Classical Heisenberg spins on the chain of face-sharing octahedra, with J₁, J₁′ and J₃

The infinite chain of face-sharing octahedra has sites (0,1,0), (1,2,0), (1,0,1), (0,2,1), (0,0,2), (1,1,2), repeated with period (2,0,0), with metric R² = 2x² + y² + yz + z². Each site has a classical unit vector S in three dimensions, and H = Σ J Sᵢ·Sⱼ, counting each pair once, with couplings labelled by symmetry class.

class | R² | example | pairs per site
1 | 3 | (0,1,0) to (1,0,1) | 2
1′ | 3 | (0,1,0) to (0,0,2) | 1
3 | 8 | (0,1,0) to (2,1,0) | 1

Bound the ground-state energy per site, E₀, for (J₁, J₁′, J₃) = (−3, 1, 1), (12, 3, 5), (−10, 11, 10) and (20, 11, 21).

Decimal bounds are rounded outwards (lower ones down, upper ones up). Gaps come from the printed bounds.

The Luttinger–Tisza method relaxes |S| = 1 on every site to ⟨|S|²⟩ = 1 on average. The energy is then a quadratic form in Fourier modes, so E₀ ≥ min λ(k), where λ is the lowest eigenvalue of Λ = ½ Σ J e^(ik·r), summed over the separations r from one sublattice to another. Here k·r = ux, and the sublattices are those of (0,1,0), (1,0,1), (0,0,2), (1,2,0), (0,2,1) and (1,1,2). The nonzero upper entries are
Λ₁₁ = Λ₂₂ = Λ₃₃ = Λ₄₄ = Λ₅₅ = Λ₆₆ = J₃ cos 2u
Λ₁₂ = Λ₁₄ = Λ₂₃ = Λ₃₆ = Λ₄₅ = Λ₅₆ = J₁ cos u
Λ₁₃ = Λ₁₅ = Λ₂₄ = Λ₂₆ = Λ₃₅ = Λ₄₆ = (1/2)J₁′

Symmetric points of the zone, with some exact eigenvalues, are:
k₁ = 0°: (2J₃ − 2J₁ − J₁′)/2 (×2), J₁′ + J₃ − 2J₁, (2J₁ − J₁′ + 2J₃)/2 (×2), 2J₁ + J₁′ + J₃
k₂ = 90°: (−J₁′ − 2J₃)/2 (×4), J₁′ − J₃ (×2)

For (−3, 1, 1), in terms of each class's mean C = ⟨Sᵢ·Sⱼ⟩, the energy per site is E = −6C₁ + C₁′ + C₃ ≥ −8. A squared sum of the spins a, b, c, … of a cluster is never negative, and averaging it over the cluster's symmetry images constrains these means. Brackets give the classes of its pairs. Elaborate squares can do better than simple ones, but are listed only where they match the best bound from λ.
On the tetrahedron a (0,1,0), b (−1,0,1), c (1,0,1), d (0,0,2) [ab, ac, bd, cd in class 1; ad in 1′; bc in 3], ⟨|b + c − a − d|²⟩ = 4 − 8C₁ + 2C₁′ + 2C₃, so L₁ = 2 − 4C₁ + C₁′ + C₃ ≥ 0. So E + 4 = L₁ + 2(1 − C₁) ≥ 0.
In floating point, λ = −4, −3/2 at the symmetric points. The least found is −4, at k₁.
Collinear spins at azimuth k·r + φ on the site at r (one φ for each sublattice), with k = 0°, φ = (0°, 0°, 0°, 0°, 0°, 0°), all at polar angle 90° (as whenever none is given), have C = (1, 1, 1) and E = −4. So E₀ = −4. Relative to the size of the upper bound, the gaps were 100% (bonds) and 0 (squares).

For (12, 3, 5), E = 24C₁ + 3C₁′ + 5C₃ ≥ −32.
On the sites of L₁, ⟨|a + b + c + d|²⟩ = 4 + 8C₁ + 2C₁′ + 2C₃, so L₂ = 2 + 4C₁ + C₁′ + C₃ ≥ 0. So E + 16 = 5L₂ + 4(1 + C₁) + 2(1 − C₁′) ≥ 0.
Here λ = −16, −13/2 at the symmetric points. The least found is −16, at k₁.
Collinear spins with k = 0°, φ = (0°, 180°, 0°, 180°, 0°, 180°) have C = (−1, 1, 1) and E = −16. So E₀ = −16. The gaps were 100% (bonds) and 0 (squares). The lower bound used only ⟨|S|²⟩ = 1, so it holds for every mode. The uniform mode has eigenvalue 32, so at magnetization M, E ≥ −16 + 48M², and a field h ≥ 96, which adds −hM, saturates the spins.

For (−10, 11, 10), E = −20C₁ + 11C₁′ + 10C₃ ≥ −41.
On the equilateral triangle a (0,1,0), b (0,2,1), c (0,0,2) [all pairs in class 1′], ⟨|a + b + c|²⟩ = 3 + 6C₁′, so L₃ = 1 + 2C₁′ ≥ 0.
On the sites of L₁, ⟨|2b + 2c − a − d|²⟩ = 10 − 16C₁ + 2C₁′ + 8C₃, so L₄ = 5 − 8C₁ + C₁′ + 4C₃ ≥ 0. So E + 67/4 = (17/4)L₃ + (5/2)L₄ ≥ 0.
Here λ = −11/2, −31/2 at the symmetric points. The least found is −67/4, at k = 75.5°.
Coplanar spins with k = 75.5°, φ = (0°, −60°, −120°, 60°, 120°, 180°) have C = (0.1251900, −1/2, −0.8746197) and E ≤ −16.7499. So −67/4 ≤ E₀ ≤ −16.7499. The gaps were 145% (bonds) and 0.00060% (squares, at the level of rounding).

For (20, 11, 21), E = 40C₁ + 11C₁′ + 21C₃ ≥ −72. Better, E + 63/2 = 10L₂ + (1/2)L₃ + 11(1 + C₃) ≥ 0.
Here λ = −8, −53/2 at the symmetric points. The least found is −28.8810, at k = 76.2°. A grid of N steps along each reciprocal period misses at most B(2π/N)²/8, where B sums bounds on Λ's second derivatives in those phases. With B = 31, the grids N = 8, 64, 8192 (refined only where needed, in interval arithmetic) have the least λ = −28.0029, −28.8800, −28.88095, and so prove E₀ ≥ −30.4, −28.918, −28.8810.
Coplanar spins with k = 76.2°, φ = (0°, −120°, 120°, 120°, −120°, 0°) have C = (−0.119267, −1/2, −0.886204) and E ≤ −28.8809. So −28.8810 ≤ E₀ ≤ −28.8809. The gaps were 149% (bonds), 9.1% (squares) and 0.00035% (Luttinger–Tisza, all from the grid and rounding).